Bound states of a tree with ten attractive vertices and one lead

The wires are DF, FH, HJ, JM, MN of length 1; AB, AC, BD, CE, EG, FI, IK, JL of length 2. A half-infinite lead starts at I. A continuous ψ has the energy ∫ψ′² + Σαψ(vertex)², with α = −2 at B, G and M; α = −1 at A, C, E, F, H, I and L; α = 0 at J and N; α = 1 at D and K. Count the levels λ = −κ² below the continuum, and bound them.

Bounds on λ and κ are rounded outwards (lower ones down, upper ones up), and for the supersolution κ coth κℓ is rounded down and κ/sinh κℓ up. Percentages and factors come from the printed bounds, and are rounded up.

For given vertex values, named after the vertices, the least energy is approached with ψ linear on the wires and nearly constant on the leads:

−B² + 5D²/2 + 3F²/2 − 3G²/2 + H² + 5J²/2 + 3K²/2 − L²/2 + N² − AB − AC − BD − CE − 2DF − EG − 2FH − FI − 2HJ − IK − JL − 2JM − 2MN
= −(3/2)(G + E/3)² + (1/6)(E − 3C)² − (3/2)(C + A/3)² + (1/6)(A − 3B)² − (5/2)(B + D/5)² + (13/5)(D − 5F/13)² + (3/2)(K − I/3)² − (1/6)(I + 3F)² + (34/13)(F − 13H/34)² + (21/34)(H − 34J/21)² − (1/2)(L + J)² + (29/21)(J − 21M/29)² − (21/29)(M + 29N/21)² + (50/21)N².

With six negative squares, there are exactly six negative levels.

Cutting every wire at its midpoint lowers all levels, and forcing ψ = 0 at a vertex's neighbours raises the lowest. Either way, each attractive vertex is left at the centre of a star, whose κ solves one equation.

vertex | cut star | pinned star
A, C, E | κ[2 tanh(κ)] = 1, κ ≤ 0.772 | unbound: Σ1/ℓ = 1 ≥ 1
B | κ[2 tanh(κ)] = 2, κ ≤ 1.2 | κ[2 coth(2κ)] = 2, κ ≥ 0.957
F | κ[2 tanh(κ/2) + tanh(κ)] = 1, κ ≤ 0.745 | unbound: Σ1/ℓ = 5/2 ≥ 1
G | κ[tanh(κ)] = 2, κ ≤ 2.066 | κ[coth(2κ)] = 2, κ ≥ 1.99
H | κ[2 tanh(κ/2)] = 1, κ ≤ 1.044 | unbound: Σ1/ℓ = 2 ≥ 1
I | κ[1 + 2 tanh(κ)] = 1, κ ≤ 0.514 | unbound: Σ1/ℓ = 1 ≥ 1
L | κ[tanh(κ)] = 1, κ ≤ 1.2 | κ[coth(2κ)] = 1, κ ≥ 0.957
M | κ[2 tanh(κ/2)] = 2, κ ≤ 1.544 | unbound: Σ1/ℓ = 2 ≥ 2

So −4.27 ≤ λ₁ ≤ −3.96.

For given vertex values, the least energy plus κ²∫ψ² is a quadratic form. Its matrix Q has the diagonal α + κ×(leads) + Σκ coth κℓ and the off-diagonals −κ/sinh κℓ. At κ = 2.01, (κ coth κℓ, κ/sinh κℓ) is (2.083, 0.549) for ℓ = 1; (2.011, 0.073) for ℓ = 2. Rounded down and applied to (1, 1, 1, 1, 1, 1, 20, 1, 1, 1, 1, 1, 1, 1), Q gives

A: 3.022×1 − 0.073×(1 + 1) = 2.876
B: 2.022×1 − 0.073×(1 + 1) = 1.876
C: 3.022×1 − 0.073×(1 + 1) = 2.876
D: 5.094×1 − 0.073×1 − 0.549×1 = 4.472
E: 3.022×1 − 0.073×(1 + 20) = 1.489
F: 5.177×1 − 0.549×(1 + 1) − 0.073×1 = 4.006
G: 0.011×20 − 0.073×1 = 0.147
H: 3.166×1 − 0.549×(1 + 1) = 2.068
I: 5.032×1 − 0.073×(1 + 1) = 4.886
J: 6.177×1 − 0.549×(1 + 1) − 0.073×1 = 5.006
K: 3.011×1 − 0.073×1 = 2.938
L: 1.011×1 − 0.073×1 = 0.938
M: 2.166×1 − 0.549×(1 + 1) = 1.068
N: 2.083×1 − 0.549×1 = 1.534

Such a positive vector with no negative row (a supersolution) makes Q positive semidefinite, so λ₁ ≥ −4.0401. In general Q has one negative pivot for each level below −κ². Take the pivots from A to N.

At κ = 2.001 they are 3.00, 2.00, 3.00, 5.08, 3.00, 5.09, 0.00055, 3.09, 5.00, 6.06, 3.00, 1.00, 2.10, 1.93, and at 2 the negative one is G's −0.00045, so −4.0041 ≤ λ₁ ≤ −4.0000.
At κ = 1.091 they are 1.24, 0.188, 1.17, 3.15, 1.19, 2.64, −0.933, 1.48, 2.30, 3.39, 2.09, 0.101, 0.499, 0.0017, and at 1.09 the negative ones are G's −0.93 and N's −0.0056, so −1.1903 ≤ λ₂ ≤ −1.1881.
At κ = 1.013 they are 1.10, 0.030, 0.881, 0.522, 0.947, 1.22, −1.04, 1.06, 2.02, 3.00, 2.01, 0.024, 0.158, −3.22, and at 1.012 the negative ones are F's −0.50, G's −0.95 and N's −1.4, so −1.0262 ≤ λ₃ ≤ −1.0241.
At κ = 0.958 they are 1.00, −0.082, 1.00, 4.22, 0.916, 2.40, −1.09, 1.27, 1.92, 2.99, 1.96, −0.027, 0.581, 0.011, and at 0.957 the negative ones are B's −0.084, G's −1.1, L's −0.028 and N's −0.011, so −0.9178 ≤ λ₄ ≤ −0.9158.
At κ = 0.623 they are 0.471, −0.854, 0.270, 2.96, −0.111, 1.73, 0.079, 0.529, 0.796, 0.964, 1.47, −0.431, −0.336, 3.75, and at 0.622 the negative ones are B's −0.86, E's −0.12, H's −218, L's −0.32 and M's −0.0044, so −0.3882 ≤ λ₅ ≤ −0.3868.
At κ = 0.426 they are 0.231, −1.62, −0.174, 3.11, 1.25, 1.40, −1.55, 0.451, 0.309, −0.766, 2.15, −0.268, 0.920, 0.036, and at 0.425 the negative ones are B's −1.6, C's −0.18, G's −1.5, J's −0.80, L's −0.27 and N's −0.025, so −0.18148 ≤ λ₆ ≤ −0.18062.

Against those upper bounds, κ² of the deepest cut stars overstates the binding energies by at most 6.8%, a factor of 2.1, 41%, 58%, a factor of 2.9 and a factor of 3.3, and the supersolution, with κ set just above the numerical ground state's, overstates the first by at most 1.1%.

With R the inverse of the zero-energy form's matrix, changing one α by −1/Rᵥᵥ makes that form singular, and a level passes through zero.

vertex | α | Rᵥᵥ | the count becomes
A | −1 | 129/50 | 7 for α < −179/129 ≈ −1.39
B | −2 | −19/50 | 5 for α ≥ 12/19 ≈ 0.632
C | −1 | −19/50 | 5 for α ≥ 31/19 ≈ 1.63
D | 1 | 1/2 | 7 for α < −1
E | −1 | 129/50 | 7 for α < −179/129 ≈ −1.39
F | −1 | 39/50 | 7 for α < −89/39 ≈ −2.28
G | −2 | −19/50 | 5 for α ≥ 12/19 ≈ 0.632
H | −1 | 68/25 | 7 for α < −93/68 ≈ −1.37
I | −1 | 51/50 | 7 for α < −101/51 ≈ −1.98
J | 0 | 21/50 | 7 for α < −50/21 ≈ −2.38
K | 1 | 39/50 | 7 for α < −11/39 ≈ −0.282
L | −1 | −79/50 | 5 for α ≥ −29/79 ≈ −0.367
M | −2 | −29/50 | 5 for α ≥ −8/29 ≈ −0.276
N | 0 | 21/50 | 7 for α < −50/21 ≈ −2.38